Testing a trial state with one node for a quartic single well

(a) A particle on the line has H = −d²/dx² + V with V = 9x⁴ + 2x³ − x² + 4x (ħ²/2m = 1). E₀ < E₁ < … are its levels. The state ψ = (1/6 + x)φ with φ = e^(−2(x + 1/2)²) has as many nodes as the eigenfunction of E₁, and mean energy C. Prove or refute the claim E₁ ≤ C.
(b) As in (a), with V = 9x⁴ + 4x³ − x² + 4x, ψ = (1/4 + x)φ and φ = e^(−7(x + 1/2)²/4).

Bounds are rounded outwards (lower ones down, upper ones up), and C is rounded towards E₁. Gaps and percentages come from the rounded numbers as printed.

(a) The variational principle covers the trial state only if it is orthogonal to the exact lowest state. Here ψ′/φ = −4x² − 8x/3 + 2/3. Averaging over the normalized φ², x is Gaussian with mean −1/2 and variance 1/8, so ⟨x⟩ = −1/2, ⟨x²⟩ = 3/8, ⟨x³⟩ = −5/16, ⟨x⁴⟩ = 19/64, ⟨x⁵⟩ = −39/128 and ⟨x⁶⟩ = 173/512. Then
  norm = ⟨x² + x/3 + 1/36⟩ = 3/8 − 1/6 + 1/36 = 17/72
  kinetic = ⟨16x⁴ + 64x³/3 + 16x²/9 − 32x/9 + 4/9⟩ = 19/4 − 20/3 + 2/3 + 16/9 + 4/9 = 35/36
  potential = ⟨9x⁶ + 5x⁵ − x⁴/12 + 67x³/18 + 47x²/36 + x/9⟩ = 1557/512 − 195/128 − 19/768 − 335/288 + 47/96 − 1/18 = 391/512
so C = (35/36 + 391/512)/(17/72) = 7999/1088 > 7.352.

Let ξ = P exp(−∫W dx) have one node. States that vanish at ξ's node form a subspace of codimension one, on which Barta's argument works on each side, so E₁ ≥ inf U with U = Hξ/ξ = V + W′ − W² + (2WP′ − P″)/P. W is chosen to cancel the pole, and primes mean d/dx. Take P = x + 1/4 and W = −x² + 5x/2 + 11/16. Then
  2WP′ − P″ = −2x² + 5x + 11/8 = (11/2 − 2x)(x + 1/4)
  V + W′ − W² = 8x⁴ + 7x³ − 47x²/8 − 23x/16 + 519/256
  U = 8x⁴ + 7x³ − 47x²/8 − 55x/16 + 1927/256
  U − 45/8 = 8x⁴ + 7x³ − 47x²/8 − 55x/16 + 487/256 = (x − 1/2)²[8(x + 15/16)² + 61/736] + (1/92)(x − 27/8)² ≥ 0
so E₁ ≥ 45/8 = 5.625.

A second Ritz value is always an upper bound. Take φ = e^(−5(x + 1/6)²/3) and the orthogonal χ = (x + 1/6)φ. Matrix elements are taken as (g, Hh) = ∫(g′h′ + Vgh). Averaging over the normalized φ², x is Gaussian with mean −1/6 and variance 3/20, so ⟨x⟩ = −1/6, ⟨x²⟩ = 8/45, ⟨x³⟩ = −43/540, ⟨x⁴⟩ = 1511/16200, ⟨x⁵⟩ = −1231/19440 and ⟨x⁶⟩ = 5869/72900. Then
  (φ, Hφ) = ⟨9x⁴ + 2x³ + 91x²/9 + 208x/27 + 25/81⟩ = 1511/1800 − 43/270 + 728/405 − 104/81 + 25/81 = 8113/5400
  (φ, Hχ) = ⟨9x⁵ + 7x⁴/2 + 94x³/9 + 169x²/18 − 47x/27 − 245/486⟩ = −1231/2160 + 10577/32400 − 2021/2430 + 676/405 + 47/162 − 245/486 = 19/50
  (χ, Hχ) = ⟨9x⁶ + 5x⁵ + 397x⁴/36 + 601x³/54 − 379x²/108 − 463x/243 + 2401/2916⟩ = 5869/8100 − 1231/3888 + 599867/583200 − 25843/29160 − 758/1215 + 463/1458 + 2401/2916 = 1537/1440
  ‖χ‖² = ⟨x² + x/3 + 1/36⟩ = 8/45 − 1/18 + 1/36 = 3/20
The Ritz values solve (E − 8113/5400)(E − 1537/216) = 361/375, so E₀ ≤ 23269/5400 − √((421/150)² + 361/375) < 1.336 and E₁ ≤ 23269/5400 + √((421/150)² + 361/375) < 7.283. That is less than C, so the claim is true here.

So 5.625 ≤ E₁ ≤ 7.283, a gap of 28% of the spacing E₁ − E₀ (5.90). Numerically (uncertified) E₁ ≈ 7.1116. On the same scale the lower bound misses it by 25%, and the upper by 2.9%.

(b) Here ψ′/φ = −7x²/2 − 21x/8 + 9/16. Averaging over the normalized φ², x is Gaussian with mean −1/2 and variance 1/7, so ⟨x⟩ = −1/2, ⟨x²⟩ = 11/28, ⟨x³⟩ = −19/56, ⟨x⁴⟩ = 265/784, ⟨x⁵⟩ = −569/1568 and ⟨x⁶⟩ = 9283/21952. Then
  norm = ⟨x² + x/2 + 1/16⟩ = 11/28 − 1/4 + 1/16 = 23/112
  kinetic = ⟨49x⁴/4 + 147x³/8 + 189x²/64 − 189x/64 + 81/256⟩ = 265/64 − 399/64 + 297/256 + 189/128 + 81/256 = 55/64
  potential = ⟨9x⁶ + 17x⁵/2 + 25x⁴/16 + 15x³/4 + 31x²/16 + x/4⟩ = 83547/21952 − 9673/3136 + 6625/12544 − 285/224 + 341/448 − 1/8 = 53859/87808
so C = (55/64 + 53859/87808)/(23/112) > 7.17.

Take P = x + 1/3 and W = −2x²/3 + 8x/3 + 26/27. Then
  2WP′ − P″ = −4x²/3 + 16x/3 + 52/27 = (52/9 − 4x/3)(x + 1/3)
  V + W′ − W² = 77x⁴/9 + 68x³/9 − 553x²/81 − 200x/81 + 1268/729
  U = 77x⁴/9 + 68x³/9 − 553x²/81 − 308x/81 + 5480/729
  U − 43/8 = (77/9)(x² + 34x/77 − 1/2)² + (376/6237)(x − 77/376)² + 25/34263 ≥ 0
so E₁ ≥ 43/8 > 5.37.

Take φ = e^(−7(x + 1/4)²/4) and the orthogonal χ = (x + 1/4)φ. Averaging over the normalized φ², x is Gaussian with mean −1/4 and variance 1/7, so ⟨x⟩ = −1/4, ⟨x²⟩ = 23/112, ⟨x³⟩ = −55/448, ⟨x⁴⟩ = 1489/12544, ⟨x⁵⟩ = −5009/50176 and ⟨x⁶⟩ = 154183/1404928. Then
  (φ, Hφ) = ⟨9x⁴ + 4x³ + 45x²/4 + 81x/8 + 49/64⟩ = 13401/12544 − 55/112 + 1035/448 − 81/32 + 49/64 = 14073/12544
  (φ, Hχ) = ⟨9x⁵ + 25x⁴/4 + 49x³/4 + 207x²/16 − 13x/64 − 175/256⟩ = −45081/50176 + 37225/50176 − 385/256 + 4761/1792 + 13/256 − 175/256 = 285/784
  (χ, Hχ) = ⟨9x⁶ + 17x⁵/2 + 221x⁴/16 + 16x³ − 15x²/32 − 159x/64 + 625/1024⟩ = 1387647/1404928 − 85153/100352 + 329069/200704 − 55/28 − 345/3584 + 159/256 + 625/1024 = 83385/87808
  ‖χ‖² = ⟨x² + x/2 + 1/16⟩ = 23/112 − 1/8 + 1/16 = 1/7
The Ritz values solve (E − 14073/12544)(E − 83385/12544) = 81225/87808, so E₀ ≤ 48729/12544 − √((1083/392)² + 81225/87808) < 0.96 and E₁ ≤ 48729/12544 + √((1083/392)² + 81225/87808) < 6.82. That is less than C, so the claim is true here.

So 5.37 ≤ E₁ ≤ 6.82, a gap of 25% of the spacing E₁ − E₀ (5.85). Numerically (uncertified) E₁ ≈ 6.657. On the same scale the lower bound misses it by 22%, and the upper by 2.8%.